# Anderson's bound from overlapping clusters, with boundary terms: 7 electrons in 6 orbitals of O=CHO···Cl···SiH₃ with Cl 1.78 Å from O2 and 3.33 Å from Si

The reacting complex O=CHO···Cl···SiH₃, with Cl 1.78 Å from O2 and 3.33 Å from Si, in a straight line. Bond lengths in Å: Si–H8 1.46. We keep 7 electrons in 6 atom-centred combinations of ROHF/6-31G orbitals of the doublet, and freeze the other 50. They are 1 = p(Cl→O2), 2 = sp(O2→Cl), 3 = pz(O2), 4 = sp(Si→H8), 5 = s(H8), 6 = sp(Si). Only the Coulomb integrals (pp|qq) and the larger exchange integrals (pq|pq) are kept, and the mean field of the others is included in h. Off-diagonal elements of h that are smaller than 30 millihartree are dropped.

H = Σ h_pq E_pq + ½ Σ (pq|rs) (E_pq E_rs − δ_qr E_ps), where E_pq = a†_p↑ a_q↑ + a†_p↓ a_q↓. It is defined by these rounded integrals, in units of 5 millihartree, with h_pq = h_qp and (pq|rs) = (qp|rs) = (rs|pq). Any others are zero.
h11 = −413, h22 = −597, h33 = −552, h44 = −293, h55 = −312, h66 = −292, h12 = −50, h16 = 11, h45 = −58, h46 = −11
(11|11) = 117, (11|22) = 76, (11|33) = 64, (11|44) = 30, (11|55) = 25, (11|66) = 38, (22|22) = 177, (22|33) = 143, (22|44) = 21, (22|55) = 19, (22|66) = 24, (33|33) = 147, (33|44) = 20, (33|55) = 18, (33|66) = 23, (44|44) = 93, (44|55) = 77, (44|66) = 72, (55|55) = 161, (55|66) = 52, (66|66) = 80
(23|23) = 9, (46|46) = 8

Proved bounds are rounded outwards, and the gaps between them come from the printed numbers. Means, estimates and other approximate numbers below are rounded one at a time, so a list of them can miss its exact total in the last digit, and one that shows as zero may just be small. The bounds and gains that are used to compare choices come from unrounded coefficients, so a proof with rounded ones can differ from them. Choices that are combined are tuned again together, so their gains do not simply add.

The aim is to bound the lowest energy E of 7 electrons from below. If H is a sum of terms H_c on small clusters, and each has the lowest level e_c, then every H_c − e_c is a sum of squares, and E ≥ Σ e_c. Let z1 = E_11 − 1 be the excess of electrons in orbital 1, S1 its spin, T12 = E_12 + E_21 a hop and P12 = (E_12² + E_21²)/2 a pair hop, and so on.

## A trial state

For an upper bound use a Gutzwiller state ψ. Start from the determinant with these molecular orbitals, given as unnormalized combinations of orbitals 1 to 6:
two electrons in each of (11, 20, 0, 0, 0, −1), (0, 0, 1, 0, 0, 0) and (0, 0, 0, 15, 20, 2)
one up electron in (−3, 2, 0, 0, −3, 20)
Expand it in occupations of the original orbitals, and multiply each term by g_p for every doubly occupied p, with g = (1, 0.5, 0.7, 1, 0.65, 1).
Summing exactly over its determinants gives ⟨z⟩ ≈ (−0.16, 0.18, 1.00, −0.06, 0.06, −0.02) and E ≤ −2077.34.

## Making H short-ranged

Choose a few clusters so that every hop and exchange integral lies in one, preferring those whose couplings are strong and share an orbital: A = {1, 2, 3}, B = {1, 2, 6}, C = {1, 4, 6} and D = {4, 5, 6}. We allow at most four clusters of three orbitals, and stop sooner if an extra one would add little in that respect.
In terms of the z, H has the constant −1765.5, the linear terms −121.5 z1 − 230 z2 − 215 z3 − 30.5 z4 − 40.5 z5 − 47 z6, and the repulsion ½ Σ J_pq z_p z_q, with J_pq = (pp|qq) − ½ (pq|pq) for p ≠ q and J_pp = (pp|pp). An exchange integral also contributes (pq|pq)(P_pq − 2 S_p·S_q). The repulsion reaches beyond the clusters, so split it into a part that fits inside them and a long-ranged part W(z) that is a sum of squares when the charges add up to zero. The more is kept inside, the less is lost with W. Tuned numerically for clusters that share each term equally, and rounded, the part inside is
34.5 z1² + 31.8 z2² − 15.8 z3² + 2.4 z4² + 49.9 z5² + 21.1 z6² + 4 z1 z2 − 19.8 z1 z3 − 0.3 z1 z4 + 13.8 z1 z6 + 1.4 z2 z3 + 0.3 z2 z6 + 2.9 z4 z5 + 9.1 z4 z6 + 4.1 z5 z6
Exact elimination shows that the rest, W, is nonnegative for charges that add up to zero. So W(z − m) ≥ 0 for m = (−0.2, 0.2, 1, −0.1, 0.1, 0), which is near ⟨z⟩ and has the same sum as z. Dropping that square leaves W(z) − W(z − m), which has at most a constant and terms that are linear in z. Since Σ z = 1, we can also take a tuned chemical potential μ = −19 from every linear term and put it in the constant, which matters because the number of electrons in a cluster is not fixed. Then
H ≥ −1884.68 − 14.43 z1 − 65.82 z2 − 6.94 z3 + 5.23 z4 − 5.99 z5 − 6.2 z6 + 34.5 z1² + 31.8 z2² − 15.8 z3² + 2.4 z4² + 49.9 z5² + 21.1 z6² + 4 z1 z2 − 19.8 z1 z3 − 0.3 z1 z4 + 13.8 z1 z6 + 1.4 z2 z3 + 0.3 z2 z6 + 2.9 z4 z5 + 9.1 z4 z6 + 4.1 z5 z6 − 50 T12 + 11 T16 − 18 S2·S3 + 9 P23 − 58 T45 − 11 T46 − 16 S4·S6 + 8 P46

## Equal shares

Divide each term about equally among the clusters that contain it:
HA = −4.8 z1 − 32.9 z2 − 6.94 z3 + 11.5 z1² + 15.9 z2² − 15.8 z3² + 2 z1 z2 − 25 T12 − 19.8 z1 z3 + 1.4 z2 z3 − 18 S2·S3 + 9 P23
HB = −4.8 z1 − 32.92 z2 − 2.1 z6 + 11.5 z1² + 15.9 z2² + 7 z6² + 2 z1 z2 − 25 T12 + 6.9 z1 z6 + 5.5 T16 + 0.3 z2 z6
HC = −4.83 z1 + 2.6 z4 − 2.1 z6 + 11.5 z1² + 1.2 z4² + 7 z6² − 0.3 z1 z4 + 6.9 z1 z6 + 5.5 T16 + 4.5 z4 z6 − 5.5 T46 − 8 S4·S6 + 4 P46
HD = 2.63 z4 − 5.99 z5 − 2 z6 + 1.2 z4² + 49.9 z5² + 7.1 z6² + 2.9 z4 z5 − 58 T45 + 4.6 z4 z6 − 5.5 T46 − 8 S4·S6 + 4 P46 + 4.1 z5 z6

| cluster | lowest level, rounded down, with its three best numbers of electrons |
| --- | --- |
| A | −62.14 with 2 (singlet); −62.11 with 4 (singlet); −62.13 with 5 (doublet) |
| B | −33.15 with 2 (singlet); −44.85 with 3 (doublet); −44.93 with 4 (singlet) |
| C | −9.96 with 2 (singlet); −10 with 3 (doublet); −7.52 with 4 (singlet) |
| D | −86.05 with 2 (singlet); −95.11 with 3 (doublet); −90.11 with 4 (singlet) |

So E ≥ −1884.68 − 62.14 − 44.93 − 10 − 95.11 = −2096.86.

## Where the clusters disagree

The bound can be low because we dropped a square, or because the separate ground states of the clusters fail to fit together into one state of all the electrons. To fit, they must at least agree about the orbitals that they share. We compare seven types of operator on those orbitals: charges, squared charges, products of charges, hops, spin couplings, pair hops and hops times charges, by which we mean (z_p + z_q) T_pq. Here are the means in those ground states, for up to three operators of each type, on which they differ most.

| operator | in each cluster | in ψ |
| --- | --- | --- |
| z1 | −0.56 in A, −0.24 in B, 0.18 in C | −0.16 |
| z4 | −0.38 in C, −0.05 in D | −0.06 |
| z6 | 0.72 in B, 0.20 in C, 0.00 in D | −0.02 |
| z1² | 0.62 in A, 0.47 in B, 0.28 in C | 0.37 |
| z2² | 0.62 in A, 0.58 in B | 0.36 |
| z6² | 0.74 in B, 0.47 in C, 0.01 in D | 0.04 |
| z1 z2 | −0.61 in A, −0.38 in B | −0.35 |
| T12 | 1.64 in A, 1.53 in B | 1.84 |
| S1·S2 | −0.29 in A, −0.26 in B | −0.46 |
| P12 | 0.26 in A, 0.22 in B | 0.31 |
| (z1 + z2) T12 | 0.00 in A, 0.24 in B | 0.02 |
| z1 z6 | −0.32 in B, −0.17 in C | −0.02 |
| T16 | −1.15 in B, −1.38 in C | −0.31 |
| S1·S6 | −0.14 in B, −0.30 in C | −0.01 |
| P16 | 0.10 in B, 0.15 in C | 0.01 |
| z4 z6 | −0.30 in C, 0.00 in D | −0.01 |
| T46 | 1.03 in C, 0.16 in D | 0.24 |
| S4·S6 | −0.09 in C, 0.01 in D | −0.01 |
| P46 | 0.09 in C, 0.00 in D | 0.01 |
| (z4 + z6) T46 | −0.20 in C, −0.01 in D | −0.01 |

Adding x times an operator to one cluster and taking it from another leaves the sum unchanged. To first order it raises the bound by x times the difference of the means, so it should be added where its mean is larger. But that holds only until another level of a cluster becomes its lowest, which can be almost at once, as tuning μ tends to leave two levels nearly tied. So the means are only a guide. Even operators that aren't in H can be moved.

Here is the bound when some types of operator may be moved in the best way, with μ and the split of the repulsion tuned again each time (computed, not proved). With exactly equal shares it is about −2096.66, and all the types together would give about −2078.61. To find which of them matter, add them one at a time, best first. Stop at four, or once all the rest would gain less than 1 millihartree or 8% of the remaining gap to the upper bound. Besides rounding, two things can make a proof fall short of these bounds: its tuning favours small coefficients, and leaves W a safety margin.

Alone: charges, −2087.44; squared charges, −2089.94; products of charges, −2092.80; hops, −2092.66; spin couplings, −2094.02; pair hops, −2095.93; hops times charges, −2095.48. Take the charges.

Adding next: squared charges, −2083.32; products of charges, −2083.98; hops, −2082.70; spin couplings, −2085.19; pair hops, −2086.14; hops times charges, −2087.05. Take the hops.

Adding next: squared charges, −2080.40; products of charges, −2081.31; spin couplings, −2081.47; pair hops, −2082.00; hops times charges, −2082.59. Take the squared charges.

Adding next: products of charges, −2079.95; spin couplings, −2079.21; pair hops, −2080.35; hops times charges, −2079.84. Take the spin couplings.

## A second bound

Tuned again for that choice, and rounded, the part inside is
44.6 z1² + 78.6 z2² + 59.5 z3² + 8.4 z4² + 46.2 z5² + 14.4 z6² + 52.3 z1 z2 + 37.8 z1 z3 + 2.9 z1 z4 + 8.7 z1 z6 + 116.3 z2 z3 + 4.8 z4 z5 + 8.1 z4 z6 − 4.7 z5 z6
Exact elimination shows that the new W is also nonnegative for charges that add up to zero. With the same m, and μ = −24.1,
H ≥ −1802.608 − 72.23 z1 − 184.68 z2 − 163.9 z3 + 11.98 z4 + 0.04 z5 − 1.28 z6 + 44.6 z1² + 78.6 z2² + 59.5 z3² + 8.4 z4² + 46.2 z5² + 14.4 z6² + 52.3 z1 z2 + 37.8 z1 z3 + 2.9 z1 z4 + 8.7 z1 z6 + 116.3 z2 z3 + 4.8 z4 z5 + 8.1 z4 z6 − 4.7 z5 z6 − 50 T12 + 11 T16 − 18 S2·S3 + 9 P23 − 58 T45 − 11 T46 − 16 S4·S6 + 8 P46

Letting the charges, hops, squared charges and spin couplings move, and rounding, gives
HA = −54 z1 − 141.9 z2 − 163.9 z3 + 21 z1² + 39.3 z2² + 59.5 z3² + 26.1 z1 z2 − 13.6 T12 − 20.2 S1·S2 + 37.8 z1 z3 + 116.3 z2 z3 − 18 S2·S3 + 9 P23
HB = −19.7 z1 − 42.78 z2 − 4.1 z6 + 22.1 z1² + 39.3 z2² + 6.8 z6² + 26.2 z1 z2 − 36.4 T12 + 20.2 S1·S2 + 4.3 z1 z6 + 10.7 T16 + 0.2 S1·S6
HC = 1.47 z1 + 1.5 z4 + 2.4 z6 + 1.5 z1² + 1.5 z4² + 7.5 z6² + 2.9 z1 z4 + 4.4 z1 z6 + 0.3 T16 − 0.2 S1·S6 + 4 z4 z6 − 0.8 T46 − 0.4 S4·S6 + 4 P46
HD = 10.48 z4 + 0.04 z5 + 0.42 z6 + 6.9 z4² + 46.2 z5² + 0.1 z6² + 4.8 z4 z5 − 58 T45 + 4.1 z4 z6 − 10.2 T46 − 15.6 S4·S6 + 4 P46 − 4.7 z5 z6

| cluster | lowest level, rounded down, with its three best numbers of electrons |
| --- | --- |
| A | −72.92 with 3 (doublet); −109.45 with 4 (triplet); −109.5 with 5 (doublet) |
| B | −58.56 with 2 (singlet); −70.95 with 3 (doublet); −70.98 with 4 (singlet) |
| C | −0.2 with 2 (triplet); −0.19 with 3 (doublet); 2.54 with 4 (singlet) |
| D | −96.43 with 2 (singlet); −96.38 with 3 (doublet); −96.43 with 4 (singlet) |

So E ≥ −1802.608 − 109.5 − 70.98 − 0.2 − 96.43 = −2079.718.

The lower bound is at most 2.38 below the upper bound. Evaluating each nonnegative part in ψ shows where that slack lies.

| part | slack |
| --- | --- |
| the dropped square W(z − m) | 0.45 |
| cluster A, above its lowest level | 0.31 |
| cluster B, above its lowest level | 0.30 |
| cluster C, above its lowest level | 0.97 |
| cluster D, above its lowest level | 0.33 |
| rounding of the total and of the rows above | 0.02 |

## Result

So, rounding outwards, −2079.72 ≤ E ≤ −2077.34 is proved for this Hamiltonian. The window is 2.38 wide (about 12 millihartree). Diagonalizing in floating point gives E ≈ −2077.67, which isn't part of the proof.

# The same method for 7 electrons in 6 orbitals of O=CHO···Cl···SiH₃ with Cl 1.91 Å from O2 and 2.82 Å from Si

The reacting complex O=CHO···Cl···SiH₃, with Cl 1.91 Å from O2 and 2.82 Å from Si, in a straight line. Its heavy atoms lie in the xy plane. Bond lengths in Å: Si–H8 1.46. We keep 7 electrons in 6 atom-centred combinations of ROHF/6-31G orbitals of the doublet, and freeze the other 50. They are 1 = p(Cl→O2), 2 = p(O2→Cl), 3 = pz(O2), 4 = sp(Si→H8), 5 = s(H8), 6 = sp(Si). Only the Coulomb integrals (pp|qq) and the larger exchange integrals (pq|pq) are kept, and the mean field of the others is included in h. Off-diagonal elements of h that are smaller than 30 millihartree are dropped.

H = Σ h_pq E_pq + ½ Σ (pq|rs) (E_pq E_rs − δ_qr E_ps), where E_pq = a†_p↑ a_q↑ + a†_p↓ a_q↓. It is defined by these rounded integrals, in units of 5 millihartree, with h_pq = h_qp and (pq|rs) = (qp|rs) = (rs|pq). Any others are zero.
h11 = −414, h22 = −578, h33 = −548, h44 = −302, h55 = −318, h66 = −301, h12 = −38, h16 = 20, h45 = −59, h46 = −10
(11|11) = 114, (11|22) = 69, (11|33) = 59, (11|44) = 35, (11|55) = 29, (11|66) = 45, (22|22) = 166, (22|33) = 138, (22|44) = 23, (22|55) = 20, (22|66) = 26, (33|33) = 145, (33|44) = 22, (33|55) = 19, (33|66) = 25, (44|44) = 94, (44|55) = 77, (44|66) = 73, (55|55) = 161, (55|66) = 53, (66|66) = 81
(23|23) = 8, (46|46) = 8

The aim is to bound the lowest energy E of 7 electrons from below.

## A trial state

For an upper bound use a Gutzwiller state ψ. Start from the determinant with these molecular orbitals, given as unnormalized combinations of orbitals 1 to 6:
two electrons in each of (11, 20, 0, 0, 0, −4), (0, 0, 1, 0, 0, 0) and (0, 1, 0, 15, 20, 3)
one up electron in (−8, 9, 0, 0, −3, 20)
Expand it in occupations of the original orbitals, and multiply each term by g_p for every doubly occupied p, with g = (1, 0.4, 1, 1, 0.65, 0.5).
Summing exactly over its determinants gives ⟨z⟩ ≈ (−0.01, 0.18, 1.00, −0.07, 0.06, −0.17) and E ≤ −2056.17.

## Making H short-ranged

Choose a few clusters so that every hop and exchange integral lies in one, preferring those whose couplings are strong and share an orbital: A = {1, 2, 3}, B = {1, 2, 6}, C = {1, 4, 6} and D = {4, 5, 6}. We allow at most four clusters of three orbitals, and stop sooner if an extra one would add little in that respect.
In terms of the z, H has the constant −1756, the linear terms −120 z1 − 223 z2 − 216.5 z3 − 29 z4 − 39.5 z5 − 42.5 z6, and the repulsion ½ Σ J_pq z_p z_q, with J_pq = (pp|qq) − ½ (pq|pq) for p ≠ q and J_pp = (pp|pp). An exchange integral also contributes (pq|pq)(P_pq − 2 S_p·S_q). The repulsion reaches beyond the clusters, so split it into a part that fits inside them and a long-ranged part W(z) that is a sum of squares when the charges add up to zero. Tuned numerically for clusters that share each term equally, and rounded, the part inside is
31.1 z1² + 25.1 z2² − 8.4 z3² + 16.6 z4² + 55.9 z5² + 24.6 z6² − 1.1 z1 z2 − 17.1 z1 z3 + 2.1 z1 z4 + 13.4 z1 z6 − 0.5 z2 z3 − 1.6 z2 z6 + 22.2 z4 z5 + 27.4 z4 z6 + 16.3 z5 z6
Exact elimination shows that the rest, W, is nonnegative for charges that add up to zero. So W(z − m) ≥ 0 for m = (0, 0.2, 1, −0.1, 0.1, −0.2), which is near ⟨z⟩ and has the same sum as z. Dropping that square leaves W(z) − W(z − m), which has at most a constant and terms that are linear in z. Since Σ z = 1, we can also take a tuned chemical potential μ = −28.7 from every linear term and put it in the constant, which matters because the number of electrons in a cluster is not fixed. Then
H ≥ −1889.088 − 7.89 z1 − 42.46 z2 − 4.4 z3 + 17.38 z4 + 4.3 z5 + 9.87 z6 + 31.1 z1² + 25.1 z2² − 8.4 z3² + 16.6 z4² + 55.9 z5² + 24.6 z6² − 1.1 z1 z2 − 17.1 z1 z3 + 2.1 z1 z4 + 13.4 z1 z6 − 0.5 z2 z3 − 1.6 z2 z6 + 22.2 z4 z5 + 27.4 z4 z6 + 16.3 z5 z6 − 38 T12 + 20 T16 − 16 S2·S3 + 8 P23 − 59 T45 − 10 T46 − 16 S4·S6 + 8 P46

## Equal shares

Divide each term about equally among the clusters that contain it:
HA = −2.6 z1 − 21.2 z2 − 4.4 z3 + 10.4 z1² + 12.6 z2² − 8.4 z3² − 0.6 z1 z2 − 19 T12 − 17.1 z1 z3 − 0.5 z2 z3 − 16 S2·S3 + 8 P23
HB = −2.6 z1 − 21.26 z2 + 3.3 z6 + 10.4 z1² + 12.5 z2² + 8.2 z6² − 0.5 z1 z2 − 19 T12 + 6.7 z1 z6 + 10 T16 − 1.6 z2 z6
HC = −2.69 z1 + 8.7 z4 + 3.3 z6 + 10.3 z1² + 8.3 z4² + 8.2 z6² + 2.1 z1 z4 + 6.7 z1 z6 + 10 T16 + 13.7 z4 z6 − 5 T46 − 8 S4·S6 + 4 P46
HD = 8.68 z4 + 4.3 z5 + 3.27 z6 + 8.3 z4² + 55.9 z5² + 8.2 z6² + 22.2 z4 z5 − 59 T45 + 13.7 z4 z6 − 5 T46 − 8 S4·S6 + 4 P46 + 16.3 z5 z6

| cluster | lowest level, rounded down, with its three best numbers of electrons |
| --- | --- |
| A | −40.9 with 2 (singlet); −41.02 with 4 (singlet); −41.01 with 5 (doublet) |
| B | −27.04 with 2 (singlet); −35.68 with 3 (doublet); −35.69 with 4 (singlet) |
| C | −17.42 with 2 (singlet); −17.42 with 3 (doublet); −6.23 with 4 (singlet) |
| D | −94.5 with 2 (singlet); −99.35 with 3 (doublet); −87.8 with 4 (singlet) |

So E ≥ −1889.088 − 41.02 − 35.69 − 17.42 − 99.35 = −2082.568.

## Where the clusters disagree

The bound can be low because we dropped a square, or because the separate ground states of the clusters fail to fit together into one state of all the electrons. Here are the means in those ground states, for up to three operators of each type, on which they differ most.

| operator | in each cluster | in ψ |
| --- | --- | --- |
| z1 | −0.02 in A, 0.02 in B, 0.21 in C | −0.01 |
| z2 | 0.02 in A, 0.68 in B | 0.18 |
| z6 | 0.31 in B, −0.05 in C, 0.00 in D | −0.17 |
| z2² | 0.36 in A, 0.70 in B | 0.31 |
| z4² | 0.17 in C, 0.41 in D | 0.40 |
| z6² | 0.45 in B, 0.43 in C, 0.01 in D | 0.20 |
| z1 z2 | −0.35 in A, −0.15 in B | −0.24 |
| T12 | 1.91 in A, 1.12 in B | 1.58 |
| S1·S2 | −0.48 in A, −0.12 in B | −0.40 |
| P12 | 0.35 in A, 0.10 in B | 0.21 |
| (z1 + z2) T12 | 0.00 in A, 0.48 in B | 0.16 |
| z1 z6 | −0.27 in B, −0.32 in C | −0.13 |
| T16 | −1.61 in B, −1.74 in C | −0.87 |
| S1·S6 | −0.31 in B, −0.38 in C | −0.11 |
| P16 | 0.24 in B, 0.29 in C | 0.07 |
| (z1 + z6) T16 | −0.30 in B, −0.15 in C | 0.18 |
| z4 z6 | −0.11 in C, 0.00 in D | 0.00 |
| T46 | 0.65 in C, 0.15 in D | 0.24 |
| P46 | 0.04 in C, 0.00 in D | 0.01 |
| (z4 + z6) T46 | −0.22 in C, 0.00 in D | −0.05 |

Here is the bound when some types of operator may be moved in the best way, with μ and the split of the repulsion tuned again each time (computed, not proved). With exactly equal shares it is about −2082.40, and all the types together would give about −2057.71.

Alone: charges, −2070.57; squared charges, −2077.02; products of charges, −2080.30; hops, −2076.14; spin couplings, −2078.74; pair hops, −2081.20; hops times charges, −2080.59. Take the charges.

Adding next: squared charges, −2067.13; products of charges, −2067.65; hops, −2066.21; spin couplings, −2067.55; pair hops, −2069.47; hops times charges, −2069.80. Take the hops.

Adding next: squared charges, −2061.59; products of charges, −2062.56; spin couplings, −2063.00; pair hops, −2064.88; hops times charges, −2065.34. Take the squared charges.

Adding next: products of charges, −2059.40; spin couplings, −2059.31; pair hops, −2061.40; hops times charges, −2059.45. Take the spin couplings.

## A second bound

Tuned again for that choice, and rounded, the part inside is
49.4 z1² + 82.6 z2² + 73.1 z3² + 9 z4² + 46.9 z5² + 13.2 z6² + 61.2 z1 z2 + 52.2 z1 z3 + 2.9 z1 z4 + 11.2 z1 z6 + 134.3 z2 z3 + 5.5 z4 z5 + 10.8 z4 z6 − 1.7 z5 z6
Exact elimination shows that the new W is also nonnegative for charges that add up to zero. With the same m, and μ = −31.2,
H ≥ −1781.319 − 87.51 z1 − 197.44 z2 − 191.86 z3 + 16.71 z4 + 3.33 z5 + 7.63 z6 + 49.4 z1² + 82.6 z2² + 73.1 z3² + 9 z4² + 46.9 z5² + 13.2 z6² + 61.2 z1 z2 + 52.2 z1 z3 + 2.9 z1 z4 + 11.2 z1 z6 + 134.3 z2 z3 + 5.5 z4 z5 + 10.8 z4 z6 − 1.7 z5 z6 − 38 T12 + 20 T16 − 16 S2·S3 + 8 P23 − 59 T45 − 10 T46 − 16 S4·S6 + 8 P46

Letting the charges, hops, squared charges and spin couplings move, and rounding, gives
HA = −71.8 z1 − 169.8 z2 − 191.86 z3 + 25.1 z1² + 60.3 z2² + 73.1 z3² + 30.6 z1 z2 − 19.8 T12 − 27.2 S1·S2 + 52.2 z1 z3 + 134.3 z2 z3 − 16 S2·S3 + 8 P23
HB = −17.4 z1 − 27.64 z2 + 2.5 z6 + 22.5 z1² + 22.3 z2² + 2.6 z6² + 30.6 z1 z2 − 18.2 T12 + 27.2 S1·S2 + 5.6 z1 z6 + 17.9 T16 + 2.7 S1·S6
HC = 1.69 z1 + 1.9 z4 + 4.8 z6 + 1.8 z1² + 1.9 z4² + 10.6 z6² + 2.9 z1 z4 + 5.6 z1 z6 + 2.1 T16 − 2.7 S1·S6 + 5.4 z4 z6 − 0.3 T46 − 0.1 S4·S6 + 4 P46
HD = 14.81 z4 + 3.33 z5 + 0.33 z6 + 7.1 z4² + 46.9 z5² + 5.5 z4 z5 − 59 T45 + 5.4 z4 z6 − 9.7 T46 − 15.9 S4·S6 + 4 P46 − 1.7 z5 z6

| cluster | lowest level, rounded down, with its three best numbers of electrons |
| --- | --- |
| A | −80.91 with 3 (doublet); −125.69 with 4 (singlet); −125.64 with 5 (doublet) |
| B | −47.75 with 2 (singlet); −53.54 with 3 (doublet); −53.54 with 4 (singlet) |
| C | −0.81 with 2 (singlet); −0.83 with 3 (doublet); 1.47 with 4 (singlet) |
| D | −98.26 with 2 (singlet); −98.22 with 3 (doublet); −98.17 with 4 (singlet) |

So E ≥ −1781.319 − 125.69 − 53.54 − 0.83 − 98.26 = −2059.639.

The lower bound is at most 3.47 below the upper bound.

| part | slack |
| --- | --- |
| the dropped square W(z − m) | 0.43 |
| cluster A, above its lowest level | 0.79 |
| cluster B, above its lowest level | 0.56 |
| cluster C, above its lowest level | 1.18 |
| cluster D, above its lowest level | 0.51 |

## Result

So, rounding outwards, −2059.64 ≤ E ≤ −2056.17 is proved for this Hamiltonian. The window is 3.47 wide (about 17 millihartree). Diagonalizing in floating point gives E ≈ −2056.74, which isn't part of the proof.